Three proposed lower bounds for three attracting masses, 1, 2 and 9

In the 3D continuum (ħ = 1), three particles with masses 1, 2 and 9 have
H = p₁²/2 + p₂²/4 + p₃²/18 − 5/r₁₂ − 3/r₁₃ − 1/r₂₃.
E is the bottom of the spectrum at zero total momentum.
Test these claims.
(a) The local energy of exp(−10r₁₂/3 − 2.7r₁₃ − 18r₂₃/11) is −8713/660 − 9·cos θ₁ − (30/11)·cos θ₂ − (27/55)·cos θ₃, with θᵢ the angle at i. A triangle's cosines sum to at most 3/2, at 60°, so E ≥ −8713/660 − (9 + 30/11 + 27/55)/2.
(b) Pair 12 has at least −25/3, and particle 3, with reduced mass 9/4, is bound best when the pair is one point, so E ≥ −25/3 − (9/4)·4²/2.
(c) Replace each −g/r by its tangent in r², −3g/(2d) + gr²/(2d³), with g/d³ = mᵢmⱼ. All six modes then have frequency √12, so E ≥ 3√12 − 1.5·(50^(1/3) + 81^(1/3) + 18^(1/3)).

Final and intermediate bounds are rounded outwards (lower ones down, upper ones up) unless marked otherwise, with their coefficients rounded in the safe direction. Gaps come from the printed bounds.

1. A trial state. Any state's mean energy bounds E from above. Put r₁₂ = x + y, r₁₃ = x + z, r₂₃ = y + z, with volume r₁₂r₁₃r₂₃ dx dy dz. For the weight exp(−αx − βy − γz), let Π = αβγ. In units of 1/Π³, the overlap (the integral of 1) is 2(α + β + γ)(αβ + αγ + βγ) − 4Π, and the integral of 1/r₁₂ is 2α²β² + (α + β + γ)Π. By parts, ψ = e^(−F) has ⟨p²⟩ = ⟨∇²F⟩/2. Take ψ = exp(−r₁₂/2 − r₁₃/2 − r₂₃/2).
ψ² has (α, β, γ) = (2, 2, 2), Π = 8 and overlap 2·6·12 − 4·8 = 112. 1/r₁₂ gives 2·4² + 48 = 80, 1/r₁₃ gives 2·4² + 48 = 80 and 1/r₂₃ gives 2·4² + 48 = 80.
Then p₁² gives (1/2)·80 + (1/2)·80 = 80, p₂² gives (1/2)·80 + (1/2)·80 = 80 and p₃² gives (1/2)·80 + (1/2)·80 = 80. The kinetic energy is (1/2)·80 + (1/4)·80 + (1/18)·80 = 580/9 and the net attraction is 5·80 + 3·80 + 80 = 720.
Multiplying the exponents by λ gives ⟨H⟩ ≤ 0.57540λ² − 6.4285λ. At λ ≈ 5.586, E ≤ −6.4285²/(4·0.57540) ≤ −17.95.

2. A bound that holds. Each of these momenta is conjugate to its pair's separation, and is squared using p₁ + p₂ + p₃ = 0:
k₁₂ = 0.54p₁ − 0.46p₂, k₁₂² = 0.54p₁² + 0.46p₂² − 0.2484p₃²
k₁₃ = 0.6p₁ − 0.4p₃, k₁₃² = 0.6p₁² − 0.24p₂² + 0.4p₃²
k₂₃ = p₂/2 − p₃/2, k₂₃² = −p₁²/4 + p₂²/2 + p₃²/2
The kinetic energy is at least 0.591k₁₂² + 0.352k₁₃² + 0.123k₂₃², term by term:
p₁²: 0.54·0.591 + 0.6·0.352 − (1/4)·0.123 ≤ 1/2
p₂²: 0.46·0.591 − 0.24·0.352 + (1/2)·0.123 ≤ 1/4
p₃²: −0.2484·0.591 + 0.4·0.352 + (1/2)·0.123 ≤ 1/18
As ak² − g/r ≥ −g²/(4a), E ≥ −(25/0.591 + 9/0.352 + 1/0.123)/4 ≥ −19.00.

3. The claims.
(a) comes to −19.31 (rounded up). That's true, as E ≥ −19.00, but the argument fails. With unequal weights the equilateral triangle isn't the worst: the cosine terms reach 9 + 30/11 − 27/55 ≈ 11.24, not 6.109.
(b) comes to −26.34 (rounded down), and is sound. In Jacobi coordinates the kinetic energy has no cross term, and at fixed r₁₂ the outer part can be shared as 3 : 1 between two atoms.
(c) comes to −5.56 (rounded down), and is false: the trial state lies at least 12.39 below it. −1/r is concave in r², so its tangents lie above it, and the number is an upper bound.

Result: −19.00 ≤ E ≤ −17.95. Relative to the trial state's total binding, 17.95, the gaps are 5.8% (shared kinetic energy) and 46.7% (claim (b)).